Single positivity conditions for spinless fermions on a strip of four triangles

The c are fermion operators, and n = c†c. There are N particles. Enclose the lowest eigenvalue E₀ of
  (a) H = 4n₁n₂ + 4n₁n₃ + 4n₂n₃ + 4n₂n₄ + 4n₃n₄ + 4n₃n₅ + 4n₄n₅ + 4n₄n₆ + 4n₅n₆ + (c†₁c₂ + c†₁c₃ + c†₂c₃ + c†₂c₄ + c†₃c₄ + c†₃c₅ + c†₄c₅ + c†₄c₆ + c†₅c₆ + h.c.); N = 2
  (b) H = 2n₁n₂ + 4n₁n₃ + 4n₂n₃ + 4n₂n₄ + 4n₃n₄ + 4n₃n₅ + 4n₄n₅ + 4n₄n₆ + 2n₅n₆ − (c†₁c₂ − c†₁c₃ + c†₂c₃ − c†₂c₄ + c†₃c₄ − c†₃c₅ + c†₄c₅ − c†₄c₆ + c†₅c₆ + h.c.); N = 2

Bounds are rounded outwards (lower ones down, upper ones up). Percentages come from the rounded numbers as printed.

(a) H is unchanged by complex conjugation and the site permutation (1 6)(2 5)(3 4). Average the ground state over the group that these generate, and write ≃ between operators that then have equal means. Then H ≃ 4c†₁c₂ + 4c†₁c₃ + 4c†₂c₃ + 4c†₂c₄ + 2c†₃c₄ + 8n₁n₂ + 8n₁n₃ + 8n₂n₃ + 8n₂n₄ + 4n₃n₄. The aim is to write this as a constant plus positive multiples of operators P with ⟨P⟩ ≥ 0. Below, |A|² is A†A. The standard conditions D, Q and G are A†A for A made of cc, c†c† and c†c, while T1 and T2 are A†A + AA† for ccc and c†cc.

With inequalities on single sites and bonds, the operators are
  P₁ = 2 − Σn ≃ 2 − 2n₁ − 2n₂ − 2n₃ (mean 0)
  P₂ = n₁n₂ (D)
  P₃ = |n₁(1 − n₂) + c†₁c₂|² = n₁ + n₂ − 2n₁n₂ + (c†₁c₂ + h.c.) ≃ n₁ + n₂ + 2c†₁c₂ − 2n₁n₂
  P₄ = n₁n₃ (D)
  P₅ = |2n₁(1 − n₃) + c†₁c₃|² = 4n₁ + n₃ − 5n₁n₃ + (2c†₁c₃ + h.c.) ≃ 4n₁ + n₃ + 4c†₁c₃ − 5n₁n₃
  P₆ = n₂n₃ (D)
  P₇ = |n₂(1 − n₃) + c†₂c₃|² = n₂ + n₃ − 2n₂n₃ + (c†₂c₃ + h.c.) ≃ n₂ + n₃ + 2c†₂c₃ − 2n₂n₃
  P₈ = n₂n₄ (D)
  P₉ = |n₂(1 − n₄) + c†₂c₄|² = n₂ + n₄ − 2n₂n₄ + (c†₂c₄ + h.c.) ≃ n₂ + n₃ + 2c†₂c₄ − 2n₂n₄
  P₁₀ = n₃n₄ (D)
  P₁₁ = (1 − n₃)(1 − n₄) = 1 − n₃ − n₄ + n₃n₄ ≃ 1 − 2n₃ + n₃n₄ (Q)
  P₁₂ = |n₃(1 − n₄) + c†₃c₄|² = n₃ + n₄ − 2n₃n₄ + (c†₃c₄ + h.c.) ≃ 2n₃ + 2c†₃c₄ − 2n₃n₄
Then 2H ≃ 6P₁ + 24P₂ + 4P₃ + 26P₄ + 2P₅ + 24P₆ + 4P₇ + 24P₈ + 4P₉ + 11P₁₀ + P₁₁ + 2P₁₂ − 13, so E₀ ≥ −13/2 = −6.5.

Allowing triangles too, the new operators are
  P₁₃ = |n₁(1 − n₃) + c†₁c₃|² = n₁ + n₃ − 2n₁n₃ + (c†₁c₃ + h.c.) ≃ n₁ + n₃ + 2c†₁c₃ − 2n₁n₃
  P₁₄ = |2c₁ + c₂ + c₃|² = 4n₁ + n₂ + n₃ + (2c†₁c₂ + 2c†₁c₃ + c†₂c₃ + h.c.) ≃ 4n₁ + n₂ + n₃ + 4c†₁c₂ + 4c†₁c₃ + 2c†₂c₃
  P₁₅ = |2c₁ + 2c₂ + c₃|² = 4n₁ + 4n₂ + n₃ + (4c†₁c₂ + 2c†₁c₃ + 2c†₂c₃ + h.c.) ≃ 4n₁ + 4n₂ + n₃ + 8c†₁c₂ + 4c†₁c₃ + 4c†₂c₃
  P₁₆ = n₁n₂n₃ + (1 − n₁)(1 − n₂)(1 − n₃) = 1 − n₁ − n₂ − n₃ + n₁n₂ + n₁n₃ + n₂n₃ (T1)
  P₁₇ = |2c₂ + c₃ + 2c₄|² = 4n₂ + n₃ + 4n₄ + (2c†₂c₃ + 4c†₂c₄ + 2c†₃c₄ + h.c.) ≃ 4n₂ + 5n₃ + 4c†₂c₃ + 8c†₂c₄ + 4c†₃c₄
  P₁₈ = n₂n₃n₄ + (1 − n₂)(1 − n₃)(1 − n₄) = 1 − n₂ − n₃ − n₄ + n₂n₃ + n₂n₄ + n₃n₄ ≃ 1 − n₂ − 2n₃ + n₂n₃ + n₂n₄ + n₃n₄ (T1)
Then 10H ≃ 46P₂ + 58P₄ + 44P₆ + 78P₈ + 38P₁₀ + 6P₁₃ + 4P₁₄ + 3P₁₅ + 34P₁₆ + 5P₁₇ + 2P₁₈ − 36, so E₀ ≥ −18/5 = −3.6.

For an upper bound, take the state (unnormalized; a ket lists its sites' occupations, and its own creation operators stand in the order of those sites):
  |101000⟩ − 5|100010⟩ + 4|100001⟩ − |011000⟩ + 5|010010⟩ − 5|010001⟩ − |000110⟩ + |000101⟩ on sites 1, 2, 3, 4, 5 and 6, with ⟨c†₁c₂⟩ = ⟨c†₅c₆⟩ = −46/95, ⟨c†₁c₃⟩ = ⟨c†₂c₃⟩ = ⟨c†₃c₄⟩ = ⟨c†₄c₅⟩ = ⟨c†₄c₆⟩ = ⟨n₁n₂⟩ = ⟨n₂n₄⟩ = ⟨n₃n₄⟩ = ⟨n₃n₅⟩ = ⟨n₅n₆⟩ = 0, ⟨c†₂c₄⟩ = ⟨c†₃c₅⟩ = −2/19, ⟨n₁n₃⟩ = ⟨n₂n₃⟩ = ⟨n₄n₅⟩ = ⟨n₄n₆⟩ = 1/95
This gives 4·(−46/95) + 4·(−2/19) = −224/95 from the hopping and 16·(1/95) = 16/95 from the interaction. So ⟨H⟩ = −208/95 ≤ −2.1894.

Hence −3.6 ≤ E₀ ≤ −2.1894, a gap of 60% of the energy that the trial state gains by hopping (2.358). Numerically (uncertified) E₀ ≈ −2.2265, so the lower bound has 97% of the slack.

(b) Average as before. Then H ≃ −4c†₁c₂ + 4c†₁c₃ − 4c†₂c₃ + 4c†₂c₄ − 2c†₃c₄ + 4n₁n₂ + 8n₁n₃ + 8n₂n₃ + 8n₂n₄ + 4n₃n₄.

With inequalities on single sites and bonds, the operators are
  P₁ = 2 − Σn ≃ 2 − 2n₁ − 2n₂ − 2n₃ (mean 0)
  P₂ = n₁n₂ (D)
  P₃ = |n₁(1 − n₂) − c†₁c₂|² = n₁ + n₂ − 2n₁n₂ − (c†₁c₂ + h.c.) ≃ n₁ + n₂ − 2c†₁c₂ − 2n₁n₂
  P₄ = n₁n₃ (D)
  P₅ = |2n₁(1 − n₃) + c†₁c₃|² = 4n₁ + n₃ − 5n₁n₃ + (2c†₁c₃ + h.c.) ≃ 4n₁ + n₃ + 4c†₁c₃ − 5n₁n₃
  P₆ = n₂n₃ (D)
  P₇ = |n₂(1 − n₃) − c†₂c₃|² = n₂ + n₃ − 2n₂n₃ − (c†₂c₃ + h.c.) ≃ n₂ + n₃ − 2c†₂c₃ − 2n₂n₃
  P₈ = n₂n₄ (D)
  P₉ = |n₂(1 − n₄) + c†₂c₄|² = n₂ + n₄ − 2n₂n₄ + (c†₂c₄ + h.c.) ≃ n₂ + n₃ + 2c†₂c₄ − 2n₂n₄
  P₁₀ = n₃n₄ (D)
  P₁₁ = (1 − n₃)(1 − n₄) = 1 − n₃ − n₄ + n₃n₄ ≃ 1 − 2n₃ + n₃n₄ (Q)
  P₁₂ = |n₃(1 − n₄) − c†₃c₄|² = n₃ + n₄ − 2n₃n₄ − (c†₃c₄ + h.c.) ≃ 2n₃ − 2c†₃c₄ − 2n₃n₄
Then 2H ≃ 6P₁ + 16P₂ + 4P₃ + 26P₄ + 2P₅ + 24P₆ + 4P₇ + 24P₈ + 4P₉ + 11P₁₀ + P₁₁ + 2P₁₂ − 13, so E₀ ≥ −13/2 = −6.5.

Allowing triangles too, the new operators are
  P₁₃ = |n₁(1 − n₃) + c†₁c₃|² = n₁ + n₃ − 2n₁n₃ + (c†₁c₃ + h.c.) ≃ n₁ + n₃ + 2c†₁c₃ − 2n₁n₃
  P₁₄ = |2c₁ − c₂ + c₃|² = 4n₁ + n₂ + n₃ − (2c†₁c₂ − 2c†₁c₃ + c†₂c₃ + h.c.) ≃ 4n₁ + n₂ + n₃ − 4c†₁c₂ + 4c†₁c₃ − 2c†₂c₃
  P₁₅ = |2c₁ − 2c₂ + c₃|² = 4n₁ + 4n₂ + n₃ − (4c†₁c₂ − 2c†₁c₃ + 2c†₂c₃ + h.c.) ≃ 4n₁ + 4n₂ + n₃ − 8c†₁c₂ + 4c†₁c₃ − 4c†₂c₃
  P₁₆ = n₁n₂n₃ + (1 − n₁)(1 − n₂)(1 − n₃) = 1 − n₁ − n₂ − n₃ + n₁n₂ + n₁n₃ + n₂n₃ (T1)
  P₁₇ = |2c₂ − c₃ + 2c₄|² = 4n₂ + n₃ + 4n₄ − (2c†₂c₃ − 4c†₂c₄ + 2c†₃c₄ + h.c.) ≃ 4n₂ + 5n₃ − 4c†₂c₃ + 8c†₂c₄ − 4c†₃c₄
  P₁₈ = n₂n₃n₄ + (1 − n₂)(1 − n₃)(1 − n₄) = 1 − n₂ − n₃ − n₄ + n₂n₃ + n₂n₄ + n₃n₄ ≃ 1 − n₂ − 2n₃ + n₂n₃ + n₂n₄ + n₃n₄ (T1)
Then 10H ≃ 6P₂ + 58P₄ + 44P₆ + 78P₈ + 38P₁₀ + 6P₁₃ + 4P₁₄ + 3P₁₅ + 34P₁₆ + 5P₁₇ + 2P₁₈ − 36, so E₀ ≥ −18/5 = −3.6.

For an upper bound, take the state:
  |110000⟩ + |101000⟩ − 6|100010⟩ − 5|100001⟩ + 2|011000⟩ − 7|010010⟩ − 6|010001⟩ + |001100⟩ + 2|000110⟩ + |000101⟩ + |000011⟩ on sites 1, 2, 3, 4, 5 and 6, with ⟨c†₁c₂⟩ = ⟨c†₅c₆⟩ = 74/159, ⟨c†₁c₃⟩ = ⟨c†₄c₆⟩ = −2/159, ⟨c†₂c₃⟩ = ⟨c†₄c₅⟩ = ⟨n₁n₂⟩ = ⟨n₁n₃⟩ = ⟨n₃n₄⟩ = ⟨n₄n₆⟩ = ⟨n₅n₆⟩ = 1/159, ⟨c†₂c₄⟩ = ⟨c†₃c₅⟩ = −22/159, ⟨c†₃c₄⟩ = ⟨n₂n₄⟩ = ⟨n₃n₅⟩ = 0, ⟨n₂n₃⟩ = ⟨n₄n₅⟩ = 4/159
This gives −4·(74/159) + 4·(−2/159) − 4·(1/159) + 4·(−22/159) = −132/53 from the hopping and 16·(1/159) + 8·(4/159) = 16/53 from the interaction. So ⟨H⟩ = −116/53 ≤ −2.1886.

Hence −3.6 ≤ E₀ ≤ −2.1886, a gap of 57% of the energy that the trial state gains by hopping (2.491). Numerically E₀ ≈ −2.2359, so the lower bound has 97% of the slack.